41 particles with the logarithmic repulsion −ln r in a periodic 2D cell

41 identical classical particles lie in a periodic cell of area 41, which is a rhombus with cos γ = 1/4. They and their images interact by v(r) = −ln r, in a uniform neutralizing background. Enclose e₀, the least value of the energy per particle e.

Bounds, including those on the frustration, are rounded outwards (lower ones down, upper ones up). Gaps come from the printed bounds.

The edges are 6.507, 6.507, and the wave exp(2πik·x) with indices (n₁ n₂) has k² = q/79.396, where q = 2n₁² + 2n₂² − n₁n₂. Take Ewald's split v = s + w with s = ½E₁(πr²), and let a hat denote the Fourier transform. Then e = b + ½ Σ s(r) + ½ Σ m ŵ(k). The first sum is over a particle's partners and images, averaged over particles, and the second over k ≠ 0, with m = |Σ exp(2πik·x)|²/1681. The constant is b = [−ŝ(0) − w(0)]/2 = −0.680486. Both sums are nonnegative, so e₀ ≥ −0.6805.

A Bravais lattice fits if its reciprocal basis has integer indices with determinant ±41. The best found are:
basis | q | first three r (partners) | ½ Σ s | ½ Σ m ŵ | e, at most
(3 −5) (7 2) | 83, 92 | 1.022 (2), 1.076 (2), 1.133 (2) | 0.00930 | 0.01150 | −0.65968
(6 −1) (5 6) | 80, 92 | 1.004 (2), 1.076 (2), 1.161 (2) | 0.00965 | 0.01199 | −0.65884
(5 −2) (3 7) | 68, 95 | 0.925 (2), 1.094 (2), 1.318 (2) | 0.01261 | 0.01614 | −0.65173
(1 6) (7 1) | 68, 93 | 0.925 (2), 1.082 (2), 1.384 (2) | 0.012757 | 0.016327 | −0.65140
None of 304 numerical descents beats the first.

Following Delsarte and Yudin, move a function g(x) = Σ g_k cos(2πk·x)/41 from the first sum to the second. Both stay nonnegative if g lies below s summed over images and g_k ≥ −ŵ(k), and the bound rises by [g₀ − g(0)]/2. Linear programs find g, and Taylor bounds on boxes prove the inequality. Gaps are relative to the 0.0208 between b and the upper bound. Unused waves have g_k = 0, so their ½ Σ m ŵ is dropped, which is listed for the best trial on the same scale. The relaxed (dual) optimum can give an unused wave an impossible m ≤ −0.002, and the first with k² < 5.5 is named.
q up to | waves | lower bound | gap | dropped | violated | seconds
23 | 40 | −0.6790 | 93% | 55% | m(3 3) = −0.61 | 0.2
53 | 90 | −0.6731 | 65% | 55% | m(5 −1) = −0.43 | 0.4
83 | 138 | −0.6718 | 58% | 28% | m(7 −1) = −0.052 | 0.2
173 | 284 | −0.66067 | 4.8% | under 0.1% | m(6 −6) = −0.023 | 0.7
263 | 424 | −0.66037 | 3.3% | under 0.1% | m(12 4) = −0.037 | 1.7
398 | 650 | −0.66035 | 3.2% | under 0.1% | m(10 −8) = −0.12 | 2.7
So −0.66035 ≤ e₀ ≤ −0.65968.

Some waves of the best certificate, with m averaged over those related by symmetry (uncertified; 0 means zero within the solvers' tolerance):
indices | number | q | k | ŵ | ŵ + g_k | m, relaxed | m, trial
(1 0) | 4 | 2 | 0.159 | 5.84 | 5.83 | 0 | 0
(1 1) | 2 | 3 | 0.194 | 3.74 | 3.73 | 0 | 0
(1 −1) | 2 | 5 | 0.251 | 2.07 | 2.06 | 0 | 0
(5 −2) | 4 | 68 | 0.925 | 0.0126 | 0.00238 | 0 | 0
(6 1) | 4 | 68 | 0.925 | 0.0126 | 0.00252 | 0 | 0
(6 0) | 4 | 72 | 0.952 | 0.0102 | 0.0012 | 0 | 0
(6 3) | 4 | 72 | 0.952 | 0.0102 | 0.0010 | 0 | 0
(5 5) | 2 | 75 | 0.972 | 0.00866 | 0.00064 | 0 | 0
(4 −4) | 2 | 80 | 1.004 | 0.00666 | 8.2×10⁻⁵ | 0 | 0
(6 −1) | 4 | 80 | 1.004 | 0.00666 | 0 | 0.031 | 0
(6 4) | 4 | 80 | 1.004 | 0.00666 | 0 | 0.045 | 0
(5 −3) | 4 | 83 | 1.022 | 0.00570 | 0 | 0.11 | 0.50
(6 −2) | 4 | 92 | 1.076 | 0.00360 | 0 | 0.38 | 0
(6 5) | 4 | 92 | 1.076 | 0.00360 | 0 | 0.36 | 0
(7 2) | 4 | 92 | 1.076 | 0.00360 | 0 | 0.076 | 0.50
(7 1) | 4 | 93 | 1.082 | 0.00343 | 0 | 0.17 | 0
(7 3) | 4 | 95 | 1.094 | 0.00310 | 0 | 0.094 | 0
(7 0) | 4 | 98 | 1.111 | 0.00267 | 0 | 0.22 | 0
(5 −4) | 4 | 102 | 1.133 | 0.00219 | 0 | 0.025 | 0
(7 4) | 4 | 102 | 1.133 | 0.00219 | 7.5×10⁻⁵ | 0 | 0.50
Over all waves, and from unrounded values, the trial's ½ Σ (ŵ + g_k) m is 22% of the gap, with 11% from (7 4), and its pairs' s − g is the rest.

The infinite triangular crystal has e = −0.660559. This cell provably frustrates it, by between 0.00020 and 0.00088 per particle.